Three polarized electrons on a sphere around a monopole

Three polarized electrons move on a continuous sphere of radius R = 8 bohr, pierced evenly by eight flux quanta (all Landau levels, no Zeeman term). In units of R and ħ²/mR², and with kinetic momenta π, H = Σ½πᵢ² + ΣV over three pairs, with V = 8/r along the chord r. E is the lowest level with L = 7.

Bounds are rounded outwards (lower ones down, upper ones up). Gaps come from the printed numbers.

Shells l = 4, 5, 6, 7, … have energies 2, 7, 13, 20, … This symmetry first occurs in the configuration (4)³, and has 1, 3, 4, 4, 1, 9, 4, … multiplets at kinetic energies 6, 11, 16, 17, 21, 22, 24, … So r ≤ 2 gives E ≥ 6 + 3 × 4 = 18.

In Legendre polynomials 1/r = ΣPₖ and r = 4/3 − (4/5)P₁ − (4/21)P₂ − (4/45)P₃ − (4/77)P₄ − … By exchange symmetry and angular momentum J, that state and the first of some other symmetries have these numbers of pairs.
pair | J | ⟨1/r⟩ = ⟨P₀⟩ + ⟨P₁⟩ + … | ⟨r⟩ | L = 7 | L = 6 | L = 5 | L = 4
(4)², antisymmetric | 1 | 1 − 19/25 + 119/275 − 49/275 + 7/143 + … = 228/425 | 3024/1615 | 0 | 0 | 13/15 | 11/30
(4)², antisymmetric | 3 | 1 − 14/25 + 334/3025 + 191/3025 − 73/1573 + … ≈ 0.57654 | 1.7568 | 85/99 | 4/11 | 14/55 | 686/495
(4)², antisymmetric | 5 | 1 − 1/5 − 133/605 + 49/605 + 581/20449 + … ≈ 0.67882 | 1.5269 | 64/117 | 25/13 | 10/13 | 5/18
(4)², antisymmetric | 7 | 1 + 8/25 − 392/3025 − 392/3025 − 784/20449 + … ≈ 1.0171 | 1.1157 | 228/143 | 102/143 | 476/429 | 32/33
For L = 7, first order is 6 + 8 × (0.4950 + 0.3713 + 1.6217), so E ≤ 25.904. Bazley's V ≥ Π(ΠV⁻¹Π)⁻¹Π, with Π projecting on this configuration, puts 1/⟨r⟩ for ⟨1/r⟩, giving 6 + 8 × (0.4887 + 0.3582 + 1.4291) ≈ 24.208, but the untouched levels start at 11, so only that much is proved.

Projecting V + c on all products under a kinetic cut leaves the others above cut − 3c. For example 1/(V + 12.2) ≈ 0.0529 − 0.0139P₁ − 0.00828P₂ − 0.00549P₃ − … Against Rayleigh–Ritz there, relative to the Coulomb shift 18.3:
cut | multiplets | c | lower | upper | gap | time
17 | 8 | 0 | 17.000 | 24.428 | 41% | 20 ms
24 | 22 | 0 | 24.000 | 24.309 | 1.7% | 30 ms
33 | 49 | 2.9 | 24.293 | 24.304 | 0.060% | 70 ms
43 | 103 | 6.2 | 24.2962 | 24.3013 | 0.028% | 0.28 s
61 | 224 | 12.2 | 24.2977 | 24.3000 | 0.013% | 2.0 s
At the last cut c = 0 would give 24.2967. Altogether 24.2977 ≤ E ≤ 24.3000. In the trial state's main configurations, the projected (and trial) state has weight 0.813 (0.813) in (4)³, 0.157 (0.157) in (4)²(5), 0.021 (0.021) in (4)(5)² and 0.007 (0.007) in (4)²(6), and its pairs average P₁ ≈ −0.188 (−0.188), P₂ ≈ −0.076 (−0.076) and P₃ ≈ −0.047 (−0.048).

The same method encloses those other symmetries' lowest levels.
symmetry | first in | first order | lowest level | against E
L = 6 | (4)³ | 6 + 8 × (0.2097 + 1.3054 + 0.7255) ≈ 23.925 | [22.8751, 22.8765] | 1.4212 to 1.4249 below
L = 5 | (4)³ | 6 + 8 × (0.4649 + 0.1468 + 0.5222 + 1.1285) ≈ 24.099 | [23.0030, 23.0057] | 1.2920 to 1.2970 below
L = 4 | (4)³ | 6 + 8 × (0.1967 + 0.7990 + 0.1886 + 0.9863) ≈ 23.365 | [22.3859, 22.3882] | 1.9095 to 1.9141 below